Lehmann's and Ritz's bounds from two functions for a linear rotor in an axial field

(a) A linear rotor has H = L² + V with V = −cos θ − (1/4) cos²θ, in units of its rotational constant. E₀ < E₁ < … are its levels among functions of θ alone. Enclose E₀ and E₁ with 2 × 2 matrices.
(b) As in (a), with V = −cos θ − (1/2) cos²θ.
(c) As in (a), with V = −cos θ − 4 cos²θ.

Bounds, including those on roots, are rounded outwards (lower ones down, upper ones up). Percentage gaps come from the rounded numbers as printed.

(a) Here ∇²ψ = ψ″ + ψ′ cot θ, with weight sin θ. With c = cos θ ∈ [−1, 1], V = −c²/4 − c.

Without V, level n is n(n + 1). Since
  V + 5/4 = −c²/4 − c + 5/4 = (1 − c)(c/4 + 5/4) ≥ 0
min–max gives E₂ ≥ 6 − 5/4 = 19/4.

Put K = H − 19/4, and take χ₁ = 1 and χ₂ = c. Then Kχ₁ = −c²/4 − c − 19/4 and Kχ₂ = −c³/4 − c² − 11c/4. Averaging over the normalized measure, ⟨cⁿ⁺²⟩/⟨cⁿ⟩ = (n + 1)/(n + 3) and odd moments vanish, so ⟨c²⟩ = 1/3, ⟨c⁴⟩ = 1/5 and ⟨c⁶⟩ = 1/7. Then
  A₁₁ = (χ₁, Kχ₁) = ⟨−c²/4 − c − 19/4⟩ = −1/12 − 19/4 = −29/6
  A₁₂ = (χ₁, Kχ₂) = ⟨−c³/4 − c² − 11c/4⟩ = −1/3
  A₂₂ = (χ₂, Kχ₂) = ⟨−c⁴/4 − c³ − 11c²/4⟩ = −1/20 − 11/12 = −29/30
  B₁₁ = (Kχ₁, Kχ₁) = ⟨c⁴/16 + c³/2 + 27c²/8 + 19c/2 + 361/16⟩ = 1/80 + 9/8 + 361/16 = 237/10
  B₁₂ = (Kχ₁, Kχ₂) = ⟨c⁵/16 + c⁴/2 + 23c³/8 + 15c²/2 + 209c/16⟩ = 1/10 + 5/2 = 13/5
  B₂₂ = (Kχ₂, Kχ₂) = ⟨c⁶/16 + c⁵/2 + 19c⁴/8 + 11c³/2 + 121c²/16⟩ = 1/112 + 19/40 + 121/48 = 631/210
and the overlaps are S = [[1, 0], [0, 1/3]]. A is negative definite, with determinant 821/180.

Write E = 19/4 − s. Ritz's det(A + sS) = 0 is 60s² − 464s + 821 = 0, with roots of at least 4.9926 and 2.7407. Lehmann's det(B + sA) = 0 is 28735s² − 224908s + 406053 = 0, with roots of at most 5.0018 and 2.8252. The latter is Ritz's method for 1/K on the vectors Kχ, and gives lower bounds on E₀ and E₁, since K has no third negative level.

So −0.2518 ≤ E₀ ≤ −0.2426 and 1.9248 ≤ E₁ ≤ 2.0093, gaps of 0.42% and 3.8% of the numerical spacing. The uncertified numerical values are −0.25000 and 1.94971.

(b) With c = cos θ ∈ [−1, 1], V = −c²/2 − c.

Without V, level n is n(n + 1). Since
  V + 3/2 = −c²/2 − c + 3/2 = (1 − c)(c/2 + 3/2) ≥ 0
min–max gives E₂ ≥ 6 − 3/2 = 9/2.

Put K = H − 9/2, and take χ₁ = 1 and χ₂ = c. Then Kχ₁ = −c²/2 − c − 9/2 and Kχ₂ = −c³/2 − c² − 5c/2. Averaging over the normalized measure, ⟨cⁿ⁺²⟩/⟨cⁿ⟩ = (n + 1)/(n + 3) and odd moments vanish, so ⟨c²⟩ = 1/3, ⟨c⁴⟩ = 1/5 and ⟨c⁶⟩ = 1/7. Then
  A₁₁ = (χ₁, Kχ₁) = ⟨−c²/2 − c − 9/2⟩ = −1/6 − 9/2 = −14/3
  A₁₂ = (χ₁, Kχ₂) = ⟨−c³/2 − c² − 5c/2⟩ = −1/3
  A₂₂ = (χ₂, Kχ₂) = ⟨−c⁴/2 − c³ − 5c²/2⟩ = −1/10 − 5/6 = −14/15
  B₁₁ = (Kχ₁, Kχ₁) = ⟨c⁴/4 + c³ + 11c²/2 + 9c + 81/4⟩ = 1/20 + 11/6 + 81/4 = 332/15
  B₁₂ = (Kχ₁, Kχ₂) = ⟨c⁵/4 + c⁴ + 9c³/2 + 7c² + 45c/4⟩ = 1/5 + 7/3 = 38/15
  B₂₂ = (Kχ₂, Kχ₂) = ⟨c⁶/4 + c⁵ + 7c⁴/2 + 5c³ + 25c²/4⟩ = 1/28 + 7/10 + 25/12 = 296/105
and the overlaps are S = [[1, 0], [0, 1/3]]. A is negative definite, with determinant 191/45.

Write E = 9/2 − s. Ritz's det(A + sS) = 0 is 15s² − 112s + 191 = 0, with roots of at least 4.8308 and 2.6358. Lehmann's det(B + sA) = 0 is 6685s² − 50596s + 88164 = 0, with roots of at most 4.8486 and 2.7201.

So −0.3486 ≤ E₀ ≤ −0.3308 and 1.7799 ≤ E₁ ≤ 1.8642, gaps of 0.83% and 3.9% of the numerical spacing. The uncertified numerical values are −0.34465 and 1.80829.

(c) With c = cos θ ∈ [−1, 1], V = −4c² − c.

Without V, level n is n(n + 1). Since
  V + 5 = −4c² − c + 5 = (1 − c)(4c + 5) ≥ 0
min–max gives E₂ ≥ 6 − 5 = 1.

Put K = H − 1, and take χ₁ = 1 and χ₂ = c. Then Kχ₁ = −4c² − c − 1 and Kχ₂ = −4c³ − c² + c. Averaging over the normalized measure, ⟨cⁿ⁺²⟩/⟨cⁿ⟩ = (n + 1)/(n + 3) and odd moments vanish, so ⟨c²⟩ = 1/3, ⟨c⁴⟩ = 1/5 and ⟨c⁶⟩ = 1/7. Then
  A₁₁ = (χ₁, Kχ₁) = ⟨−4c² − c − 1⟩ = −4/3 − 1 = −7/3
  A₁₂ = (χ₁, Kχ₂) = ⟨−4c³ − c² + c⟩ = −1/3
  A₂₂ = (χ₂, Kχ₂) = ⟨−4c⁴ − c³ + c²⟩ = −4/5 + 1/3 = −7/15
  B₁₁ = (Kχ₁, Kχ₁) = ⟨16c⁴ + 8c³ + 9c² + 2c + 1⟩ = 16/5 + 3 + 1 = 36/5
  B₁₂ = (Kχ₁, Kχ₂) = ⟨16c⁵ + 8c⁴ + c³ − c⟩ = 8/5
  B₂₂ = (Kχ₂, Kχ₂) = ⟨16c⁶ + 8c⁵ − 7c⁴ − 2c³ + c²⟩ = 16/7 − 7/5 + 1/3 = 128/105
and the overlaps are S = [[1, 0], [0, 1/3]]. A is negative definite, with determinant 44/45.

Write E = 1 − s. Ritz's det(A + sS) = 0 is 15s² − 56s + 44 = 0, with roots of at least 2.6 and 1.12. Lehmann's det(B + sA) = 0 is 385s² − 2023s + 2448 = 0, with roots of at most 3.37 and 1.89.

So −2.37 ≤ E₀ ≤ −1.60 and −0.89 ≤ E₁ ≤ −0.12, gaps of 45% and 45% of the numerical spacing. The uncertified numerical values are −1.929 and −0.212.